The transverse-field Ising model on a closed ladder of 6 rungs with crossed diagonals, at Γ = 1.5

With Pauli matrices on 12 sites, H = C − Γ Σ Xᵢ and C = Σ J ZᵢZⱼ over 30 bonds:
J = −1 on the path 1–2–…–12, 1–6, 1–7, 1–8, 1–12, 2–7, 2–8, 2–9, 3–8, 3–9, 3–10, 4–9, 4–10, 4–11, 5–10, 5–11, 5–12, 6–11, 6–12, 7–12
Bound the lowest energy E₀.

Bounds are rounded outwards (lower ones down, upper ones up), and the values g(b) are rounded down before they are summed. Errors come from the printed bounds.

C is least, −30, in 2 configurations, such as all up. So −30 − 12×1.5 = −48 ≤ E₀ ≤ −30. Give each site half of its bonds' energy, of size at most ½Σ|J|. Xᵢ anticommutes with that, so E₀ ≥ −12×√(1.5² + 2.5²) ≥ −34.986.

No off-diagonal element is positive, so E₀ ≥ min Hψ/ψ over configurations, for any ψ > 0 (Barta). Take ψ = r^(C/2) with r = 0.709. If flipping site i raises C by 2bᵢ, then Hψ/ψ = Σ g(bᵢ) with g(b) = −b/2 − 1.5×0.709ᵇ, which is at least −2.769 at b = 5, −2.035 at 3, −1.564 at 1, −1.616 at −1, −2.709 at −3, −5.873 at −5. The worst configuration at each value of C:
C | configurations | down spins of the worst | Hψ/ψ
−30 | 2 | {} | 12g(5) ≥ −33.228
−20 | 24 | {1} | 6g(5) + 5g(3) + g(−5) ≥ −32.662
−14 | 78 | {1,7} | 6g(5) + 4g(1) + 2g(−3) ≥ −28.288
−12 | 96 | {1,2,7} | 4g(5) + 2g(3) + 2g(1) + 4g(−1) ≥ −24.738
−10 | 144 | {1,3} | 2g(5) + 6g(3) + 2g(1) + 2g(−5) ≥ −32.622
−8 | 96 | {1,2,3} | 2g(5) + 4g(3) + 2g(1) + 2g(−1) + 2g(−3) ≥ −25.456
−6 | 144 | {1,2,3,7} | 2g(5) + 2g(3) + 4g(1) + 2g(−1) + 2g(−3) ≥ −24.514
−4 | 528 | {1,3,7} | 2g(5) + 3g(3) + 2g(1) + 2g(−1) + 2g(−3) + g(−5) ≥ −29.294
−2 | 480 | {1,2,5,7} | 5g(3) + 6g(−1) + g(−5) ≥ −25.744
0 | 320 | {1,3,5} | 3g(3) + 6g(1) + 3g(−5) ≥ −33.108
2 | 750 | {1,3,7,9} | 2g(5) + 4g(1) + 6g(−3) ≥ −28.048
4 | 864 | {1,2,3,5,7} | g(3) + 4g(1) + 4g(−1) + 2g(−3) + g(−5) ≥ −26.046
6 | 400 | {1,3,5,7} | 2g(3) + 2g(1) + 4g(−1) + 2g(−3) + 2g(−5) ≥ −30.826
8 | 96 | {1,3,4,5,7} | 2g(1) + 6g(−1) + 4g(−3) ≥ −23.66
10 | 48 | {1,3,4,5,7,9} | 2g(1) + 4g(−1) + 6g(−3) ≥ −25.846
12 | 24 | {1,3,5,7,9} | g(3) + 4g(−1) + 6g(−3) + g(−5) ≥ −30.626
18 | 2 | {1,3,5,7,9,11} | 12g(−3) ≥ −32.508
So Barta's bound is E₀ ≥ −33.228.

The eigenvector certifies −32.71652 ≤ E₀ ≤ −32.71651. It has mean X ≈ 0.30, and weight ≈ 0.76 on the 2 minima of C. Optimized Barta and Rayleigh bounds, with sizes counted after symmetry, and errors from that upper end relative to the 2.71651 that it gains below −30:
  log ψ ∝ C (1 parameter): −33.210 (18%) and −32.283 (16%)
  a weight per bond (2 parameters): −33.164 (16%) and −32.333 (14%)
  + ZᵢZⱼ at distance 2 (3 parameters): −33.021 (11%) and −32.593 (4.5%)
  + all ZᵢZⱼ (4 parameters): −32.938 (8.2%) and −32.619 (3.6%)
  + any function of each bᵢ (7 parameters): −32.737 (0.75%) and −32.706 (0.39%)
Minimizing ⟨H⟩ subject only to ⟨O†O⟩ ≥ 0 needs no enumeration. It gives −33.046 (12%; 13 moments) with O spanned by 1 and single Paulis, −33.046 (12%; 27 moments) with bond ZZ too and −32.732 (0.57%; 136 moments, 1 s) with all bond strings.

The two simple lower bounds at other fields, each retuned:
Γ | anticommutation ≥ | r | Barta ≥ | E₀ ≤
0.25 | −30.15 | 0.49 | −30.09 | −30.07
1 | −32.32 | 0.646 | −31.36 | −31.20
3 | −46.87 | 0.8325 | −44.40 | −41.32
10 | −123.70 | 0.949 | −122.41 | −120.85